Three different atoms in a one-dimensional trap

Atoms A, B and C of masses 1, 4 and 2 move on a continuous line, each in a harmonic trap with ħ = ω = 1. Pairs repel by gδ(x − x′), with g(AB) = 10, g(AC) = 2 and g(BC) = 10. E is the second level of odd parity of the internal motion, without the centre of mass's ½.

Bounds are rounded outwards (lower ones down, upper ones up). Gaps come from the printed numbers.

In mass-scaled coordinates this is a plane oscillator, where a pair of reduced mass μ makes a δ line of strength γ = g√μ: 10√(4/5) = 8.9443 for AB, 2√(2/3) = 1.6330 for AC and 10√(4/3) = 11.547 for BC. Each ordering fills a wedge of angle φ, with cos²φ = (4/5) × (2/3)/1² = 8/15 (43.089°) for BAC, cos²φ = (4/5) × (4/3)/4² = 1/15 (75.037°) for ABC and cos²φ = (2/3) × (4/3)/2² = 2/9 (61.874°) for ACB. Free levels are 2, 2, 4, 4, 4, 4, 6, 6, …, and hard cores on all three pairs give 1 + 180°/61.874° in ACB, so 2 ≤ E ≤ 3.910.

In the free states with (1, 0) and (0, 1) quanta along and across AB, √π V = 8.9443 × [[1, 0], [0, 0]] + 1.6330 × [[8/15, 0.4989], [0.4989, 7/15]] + 11.547 × [[1/15, −0.2494], [−0.2494, 14/15]] ≈ [[10.585, −2.065], [−2.065, 11.539]], with eigenvalues 8.943 and 13.181, so first order estimates 2 + 13.181/√π = 9.437, beyond even the hard-core value.

Weinstein weakens each line by letting it act on only n Hermite modes. With G their free resolvent, each negative eigenvalue of 1/γ + G(ε) is a level lifted above ε. Take ε = 3.24 and the mode x exp(−x²/2), which leaves 1.74 for the motion across. On one line G = Γ(−0.62)/2Γ(−0.12) = 0.2085. Between lines whose directions differ by θ, √π G = Σⱼ C(2j, j) 4⁻ʲ cos²ʲ⁻¹θ (cos²θ − 2j sin²θ)/(2j + 2 − ε):
AB and AC, θ = 43.089°: √(8/15) × [−1/1.24 − (1/5)/0.76 − (4/15)/2.76 − (136/675)/4.76 − (448/3375)/6.76 + …], so the whole series gives G = −0.5137
AB and BC, θ = 75.037°: √(1/15) × [−1/1.24 − (9/10)/0.76 − (11/120)/2.76 − (83/10800)/4.76 − 0.000600/6.76 + …], so G = −0.2951
AC and BC, θ = 180° − 61.874°: −√(2/9) × [−1/1.24 − (2/3)/0.76 − (13/54)/2.76 − (50/729)/4.76 − (35/1944)/6.76 + …], so G = 0.4757.
On AB, AC and BC, 1/γ + G = [[0.1118 + 0.2085, −0.5137, −0.2951], [−0.5137, 0.6124 + 0.2085, 0.4757], [−0.2951, 0.4757, 0.0866 + 0.2085]], with eigenvalues −0.0010, 0.017 and 1.42. Of two free levels under 3.24, one can stay, so E ≥ 3.24. At 3.29, [[0.366, −0.509, −0.303], [−0.509, 0.867, 0.484], [−0.303, 0.484, 0.341]] lifts zero of two, too few.

Rayleigh–Ritz with polynomials in each wedge's polar coordinates gives upper bounds. Gaps are relative to the shift from 2, about 1.32.
n | trial functions | lower | upper | gap | time
1 | hard cores | 3.24 | 3.91 | 51% | 0.12 s
2 | 18 | 3.315 | 3.332 | 1.3% | 0.12 s
4 | 60 | 3.32021 | 3.32072 | 0.039% | 0.16 s
8 | 126 | 3.320635 | 3.320706 | 0.0054% | 0.23 s
16 | 270 | 3.320693 | 3.320705 | 0.00091% | 0.44 s
32 | 432 | 3.3207024 | 3.3207045 | 0.00016% | 1.1 s
So 3.3207024 ≤ E ≤ 3.3207045. Eight modes give 3.289 without AB (whose trial ⟨V⟩ is 0.047), 3.255 without AC (whose trial ⟨V⟩ is 0.351) and 3.303 without BC (whose trial ⟨V⟩ is 0.029).

The same methods enclose the other low levels of this symmetry.
level | free | bounds (lower at n = 8) | all cores hard
lowest | 2 | [3.253589, 3.253642] | 1 + 180°/75.037° ≈ 3.399 in ABC
third | 4 | [4.539899, 4.539908] | 1 + 180°/43.089° ≈ 5.177 in BAC
fourth | 4 | [5.21798, 5.21822] | 3 + 180°/75.037° ≈ 5.399 in ABC
fifth | 4 | [5.25962, 5.25988] | 1 + 360°/75.037° ≈ 5.798 in ABC
sixth | 4 | [5.607129, 5.607131] | 3 + 180°/61.874° ≈ 5.909 in ACB

Scaling all couplings:
g(AB), g(AC), g(BC) | lower at n = 16 | upper
1, 0.2, 1 | 2.5328980 | 2.5328988
5, 1, 5 | 3.1206997 | 3.1207055
20, 4, 20 | 3.581813 | 3.581826
100, 20, 100 | 3.8439163 | 3.8439249